A strict-correlation bound on the ground state of three electrons hopping on 9 sites of a square lattice

A finite lattice model has three spin-polarized electrons, at most one per site. The sites are A (1,0), B (2,0), C (3,0), D (1,1), E (2,1), F (3,1), G (0,2), H (1,2), J (2,2):

    A B C
    D E F
  G H J

The Coulomb pair energy 60/r is rounded to w = 60, 42, 30, 27, 21, 19, 17 at squared distances r² = 1, 2, 4, 5, 8, 10, 13. An attraction −w to each of B and H (−90 on the site itself) gives the rounded site energies v = A −90, B −117, C −81, D −102, E −102, F −69, G −81, H −117, J −90. With n_i counting the particles on site i, the Hamiltonian is Ĥ = T + Σ v_i n_i + W, where W is the total repulsion and T hops with amplitude −t = −10 along the bonds AB, AD, BC, BE, CF, DE, DH, EF, EJ, GH, HJ. E₀ is its lowest eigenvalue.

Bounds are rounded outwards (lower ones down, upper ones up). Gaps come from the printed numbers.

The pair energies are
   B  C  D  E  F  G  H  J
A 60 30 60 42 27 27 30 27
B    60 42 60 42 21 27 30
C       27 42 60 17 21 27
D          60 30 42 60 42
E             60 27 42 60
F                19 27 42
G                   60 30
H                      60

Upper bounds. Without hopping, a best configuration (list of occupied sites) is ABH, with repulsion 60 + 30 + 27 = 117 and site energy −324, so E₀ ≤ −207. A trial vector from diagonalizing 84 states gives E₀ ≤ −240.90, with ⟨n⟩ = A 0.45, B 0.59, C 0.30, D 0.09, E 0.22, F 0.27, G 0.13, H 0.78, J 0.17. Gaps are relative to the 33.90 that hopping gains.

Lower bounds. For any potential u, Ĥ = (T + Σ (v_i + u_i) n_i) + (W − Σ u_i n_i). The first part describes free fermions, and is at least the sum of its lowest filled levels, which are rounded down here. The second is classical, and is at least its minimum over the 84 configurations.
1. Take u = 0. The filled levels sum to −131.33 − 124.17 − 106.38 = −361.88. The classical minimum is 73, at AFG. So E₀ ≥ −288.88 (gap 142%).
2. Take u = −v, which leaves bare hopping. The filled levels sum to −27.06 − 16.03 − 9.31 = −52.40. The classical minimum is 117 − 324 = −207, at ABH (tied with ACH, BCH, BDH, BEH, BFH, BGH, BGJ and BHJ). So E₀ ≥ −259.40 (gap 55%).
3. Take the mean field of the trial occupations, Σ_{j≠i} w_ij ⟨n_j⟩, rounded and shifted: u = (22, 26, 24, 65, 59, 26, 20, 0, 41). The filled levels sum to −121.36 − 99.17 − 68.39 = −288.92. The classical minimum is 96 − 130 = −34, at CDJ. So E₀ ≥ −322.92 (gap 242%).
4. Maximize over u, which is Kohn–Sham theory with the strictly correlated functional, and round: u = (15, 30, 3, 33, 36, 3, 0, 24, 12). The filled levels sum to −106.32 − 100.13 − 82.84 = −289.29. The classical minimum is 81 − 42 = 39, at ACH (tied with AEH, BDJ, BEH, BFH and BGJ). So E₀ ≥ −250.29 (gap 28%).

Before u is rounded, mixtures of the free ground states and of the classical minima share one density, A 0.43, B 0.57, C 0.33, D 0.17, E 0.17, F 0.18, G 0.16, H 0.68, J 0.32 (uncertified; rounding makes them total 3.01). The gap of 9.39 has two sources: the trial vector lies 2.65 above step 4's sum of levels and 6.74 above its classical minimum. Eight of the vector's likeliest configurations are
configuration | repulsion W | Σu | W − Σu above its minimum | probability
BFH | 42 + 27 + 27 = 96 | 57 | 0 | 0.139
ACH | 30 + 30 + 21 = 81 | 42 | 0 | 0.135
BEH | 60 + 27 + 42 = 129 | 90 | 0 | 0.092
BCH | 60 + 27 + 21 = 108 | 57 | 12 | 0.084
ABH | 60 + 30 + 27 = 117 | 69 | 9 | 0.077
AEH | 42 + 30 + 42 = 114 | 75 | 0 | 0.072
AFH | 27 + 30 + 27 = 84 | 42 | 3 | 0.070
BHJ | 27 + 30 + 60 = 117 | 66 | 12 | 0.053

Changing the hopping, with u optimized anew and each gap relative to that hopping's gain:
t | E₀ ≥, with u = 0 | E₀ ≥, best u | E₀ ≤ | gap
1 | −264.3 | −211.24 | −209.21 | 92%
3 | −268.2 | −219.71 | −214.70 | 65%
10 | −288.9 | −250.29 | −240.90 | 28%
30 | −378.5 | −349.17 | −337.58 | 8.9%
100 | −739.7 | −712.92 | −699.89 | 2.6%